An electron outside a charged metal sphere

The sphere has radius a = 30 and charge 2, and the electron has ℓ = 4. At height z, with the centrifugal term included, v = 0.25/z − 0.25/(z + 60) − 25/(z + 30)² + 2/(z + 30). In atomic units H = −½ d²/dz² + V on the continuum z > 0, with a hard wall at 0 and V = −v. Enclose E, the second level.

Bounds are rounded outwards (lower ones down, upper ones up). Gaps come from the printed numbers.

Near 0, v ≈ 0.25/z + 5/144, and far out v ≈ 2/(z + 30) − 10/(z + 30)² + 13500/(z + 30)⁴.

Some values, each from the unrounded v:
z | z·v | V
0.6 | 0.271 | −0.451
2 | 0.318 | −0.159
5 | 0.414 | −0.0829
9 | 0.531 | −0.0590
10 | 0.558 | −0.0558
20 | 0.788 | −0.0394
30 | 0.958 | −0.0319
50 | 1.19 | −0.0238
90 | 1.44 | −0.0160

Temple's E ≥ ⟨H⟩ − variance/(ρ − ⟨H⟩) needs a floor ρ under all but two levels. Counting nodes in a staircase below V gives ρ = −0.02532.

Lehmann's and Ritz's bounds from z (1 + (α − 0.25)z)exp(−αz), with a geometric sequence of α chosen afresh in each row. The moments (uncertified) are Ritz's, and the variance is that of the mixture with the highest Temple bound. Gaps are relative to the binding at the best upper bound.
functions | first α | ratio | ⟨z⟩ | ⟨v⟩ | variance | lower | upper | gap/binding | seconds, given the α
2 | 0.17 | 1.2 | 19.6 | 0.0472 | 6.4e-7 | −0.034629 | −0.034559 | 0.0020 | 0.02
3 | 0.2 | 1.5 | 18.5 | 0.0486 | 1.2e-7 | −0.034616 | −0.034602 | 4.0e-4 | 0.02
4 | 0.2 | 1.2 | 18.7 | 0.0483 | 2.9e-8 | −0.0346082 | −0.0346064 | 5.2e-5 | 0.03
6 | 0.2 | 1.2 | 18.7 | 0.0482 | 3.0e-9 | −0.034606745 | −0.034606645 | 2.9e-6 | 0.03
9 | 0.09 | 1.2 | 18.7 | 0.0482 | 1.6e-11 | −0.0346067251 | −0.0346067235 | 4.6e-8 | 0.1

So −0.0346067251 ≤ E ≤ −0.0346067235. Half of the variance comes from z < 30 with two functions, and from z < 49 with 9. The state is bound by about 942 meV, 0.99 nm above the wall on average.

Some low levels:
level | lower | upper
1 | −0.063764 | −0.063763
2 | −0.034607 | −0.034606
3 | −0.024959 | −0.024958
4 | −0.019456 | −0.019455